A ground-state mean from energy bounds: the Ising model in a tilted field on an infinite chain of corner-sharing squares

Each site has a spin ½ with Pauli matrices X, Y, Z, and a string is a product of these. H is the sum of h over all shifts of the site numbers by multiples of 3. Its ground-state energy is e₀ for each copy of h. Enclose ⟨O⟩ in any ground state that those shifts leave unchanged, for
  (a) h = −Z₁Z₂ − Z₁Z₃ − Z₂Z₄ − Z₃Z₄ − X₁ − X₂ − X₃ − Z₁ − Z₂ − Z₃
    O = Z₁ + Z₂ + Z₃
  (b) h = −2Z₁Z₂ − 2Z₁Z₃ − 2Z₂Z₄ − 2Z₃Z₄ − 2X₁ − 2X₂ − 2X₃ − Z₁ − Z₂ − Z₃
    O = Z₁Z₂ + Z₁Z₃ + Z₂Z₄ + Z₃Z₄

Bounds are rounded outwards (lower ones down, upper ones up). Percentages come from the rounded numbers as printed.

(a) For an upper bound, take these blocks side by side (unnormalized, with Z = 1 on ↑), repeated every three sites:
  7|↑⟩ + |↓⟩ on site 1, with ⟨X₁⟩ = 7/25, ⟨Z₁⟩ = 24/25
  6|↑⟩ + |↓⟩ on site 2, with ⟨X₂⟩ = 12/37, ⟨Z₂⟩ = 35/37
  6|↑⟩ + |↓⟩ on site 3, with ⟨X₃⟩ = 12/37, ⟨Z₃⟩ = 35/37
A term's mean is the product of its parts' means in the blocks. This gives ⟨h⟩ = −(24/25)·(35/37) − (24/25)·(35/37) − (35/37)·(24/25) − (35/37)·(24/25) − 7/25 − 12/37 − 12/37 − 24/25 − 35/37 − 35/37 = −6857/925 ≤ −7.4129.

From here on, consider only states that H's shifts leave unchanged, so that a string and its shifts have the same mean. If K = h + λO has ⟨K⟩ ≥ L in every such state, then in a ground state λ⟨O⟩ is at least L minus the trial energy.

For λ = 1, K = −Z₁Z₂ − Z₁Z₃ − Z₂Z₄ − Z₃Z₄ − X₁ − X₂ − X₃. On any set of mutually anticommuting strings P, Σ⟨P⟩² ≤ 1, because the operator Σ⟨P⟩P has the mean Σ⟨P⟩² and squares to that same number. These inequalities can be added with weights. The weighted sets
  2 × {Z₁Z₂, X₁}
  1 × {Z₁Z₂, X₂}
  2 × {Z₁Z₃, X₁}
  1 × {Z₁Z₃, X₃}
  3 × {Z₂Z₄, X₂}
  3 × {Z₃Z₄, X₃}
add up to 3⟨Z₁Z₂⟩² + 3⟨Z₁Z₃⟩² + 3⟨Z₂Z₄⟩² + 3⟨Z₃Z₄⟩² + 4⟨X₁⟩² + 4⟨X₂⟩² + 4⟨X₃⟩² ≤ 12. By Cauchy–Schwarz, with each squared coupling divided by its coefficient in that sum,
  ⟨K⟩² ≤ 12·(1/3 + 1/3 + 1/3 + 1/3 + 1/4 + 1/4 + 1/4) = 25,
so ⟨O⟩ ≥ (−√25 + 7.4129) ≥ 2.412.

For λ = −4, K = −Z₁Z₂ − Z₁Z₃ − Z₂Z₄ − Z₃Z₄ − X₁ − X₂ − X₃ − 5Z₁ − 5Z₂ − 5Z₃. The weighted sets
  5 × {X₁, Z₁}
  5 × {X₂, Z₂}
  1 × {Z₁Z₂, X₁}
  5 × {X₃, Z₃}
  1 × {Z₁Z₃, X₁}
  1 × {Z₂Z₄, X₂}
  1 × {Z₃Z₄, X₃}
add up to ⟨Z₁Z₂⟩² + ⟨Z₁Z₃⟩² + ⟨Z₂Z₄⟩² + ⟨Z₃Z₄⟩² + 7⟨X₁⟩² + 6⟨X₂⟩² + 6⟨X₃⟩² + 5⟨Z₁⟩² + 5⟨Z₂⟩² + 5⟨Z₃⟩² ≤ 19. By Cauchy–Schwarz,
  ⟨K⟩² ≤ 19·(1 + 1 + 1 + 1 + 1/7 + 1/6 + 1/6 + 25/5 + 25/5 + 25/5) = 7771/21,
so ⟨O⟩ ≤ (√(7771/21) − 7.4129)/4 ≤ 2.956.

Hence 2.412 ≤ ⟨O⟩ ≤ 2.956, which is 9.1% of [−3, 3]. Numerically (uncertified, on a ring of 12 sites) ⟨O⟩ ≈ 2.871.

(b) For an upper bound, take these blocks side by side, repeated every three sites:
  7|↑⟩ + |↓⟩ on site 1, with ⟨X₁⟩ = 7/25, ⟨Z₁⟩ = 24/25
  5|↑⟩ + |↓⟩ on site 2, with ⟨X₂⟩ = 5/13, ⟨Z₂⟩ = 12/13
  5|↑⟩ + |↓⟩ on site 3, with ⟨X₃⟩ = 5/13, ⟨Z₃⟩ = 12/13
This gives ⟨h⟩ = −2·(24/25)·(12/13) − 2·(24/25)·(12/13) − 2·(12/13)·(24/25) − 2·(12/13)·(24/25) − 2·(7/25) − 2·(5/13) − 2·(5/13) − 24/25 − 12/13 − 12/13 = −3898/325 ≤ −11.9938.

For λ = 3/2, K = −(1/2)Z₁Z₂ − (1/2)Z₁Z₃ − (1/2)Z₂Z₄ − (1/2)Z₃Z₄ − 2X₁ − 2X₂ − 2X₃ − Z₁ − Z₂ − Z₃. The weighted sets
  6 × {X₁, Z₁}
  6 × {X₂, Z₂}
  2 × {Z₁Z₂, X₁}
  1 × {Z₁Z₂, X₂}
  6 × {X₃, Z₃}
  2 × {Z₁Z₃, X₁}
  1 × {Z₁Z₃, X₃}
  3 × {Z₂Z₄, X₂}
  3 × {Z₃Z₄, X₃}
add up to 3⟨Z₁Z₂⟩² + 3⟨Z₁Z₃⟩² + 3⟨Z₂Z₄⟩² + 3⟨Z₃Z₄⟩² + 10⟨X₁⟩² + 10⟨X₂⟩² + 10⟨X₃⟩² + 6⟨Z₁⟩² + 6⟨Z₂⟩² + 6⟨Z₃⟩² ≤ 30. By Cauchy–Schwarz,
  ⟨K⟩² ≤ 30·((1/4)/3 + (1/4)/3 + (1/4)/3 + (1/4)/3 + 4/10 + 4/10 + 4/10 + 1/6 + 1/6 + 1/6) = 61,
so ⟨O⟩ ≥ (−√61 + 11.9938)/(3/2) ≥ 2.789.

For λ = −4, K = −6Z₁Z₂ − 6Z₁Z₃ − 6Z₂Z₄ − 6Z₃Z₄ − 2X₁ − 2X₂ − 2X₃ − Z₁ − Z₂ − Z₃. The weighted sets
  1 × {X₁, Z₁}
  1 × {X₂, Z₂}
  4 × {Z₁Z₂, X₁}
  2 × {Z₁Z₂, X₂}
  1 × {X₃, Z₃}
  4 × {Z₁Z₃, X₁}
  2 × {Z₁Z₃, X₃}
  6 × {Z₂Z₄, X₂}
  6 × {Z₃Z₄, X₃}
add up to 6⟨Z₁Z₂⟩² + 6⟨Z₁Z₃⟩² + 6⟨Z₂Z₄⟩² + 6⟨Z₃Z₄⟩² + 9⟨X₁⟩² + 9⟨X₂⟩² + 9⟨X₃⟩² + ⟨Z₁⟩² + ⟨Z₂⟩² + ⟨Z₃⟩² ≤ 27. By Cauchy–Schwarz,
  ⟨K⟩² ≤ 27·(36/6 + 36/6 + 36/6 + 36/6 + 4/9 + 4/9 + 4/9 + 1 + 1 + 1) = 765,
so ⟨O⟩ ≤ (√765 − 11.9938)/4 ≤ 3.917.

Hence 2.789 ≤ ⟨O⟩ ≤ 3.917, which is 14% of [−4, 4]. Numerically ⟨O⟩ ≈ 3.595.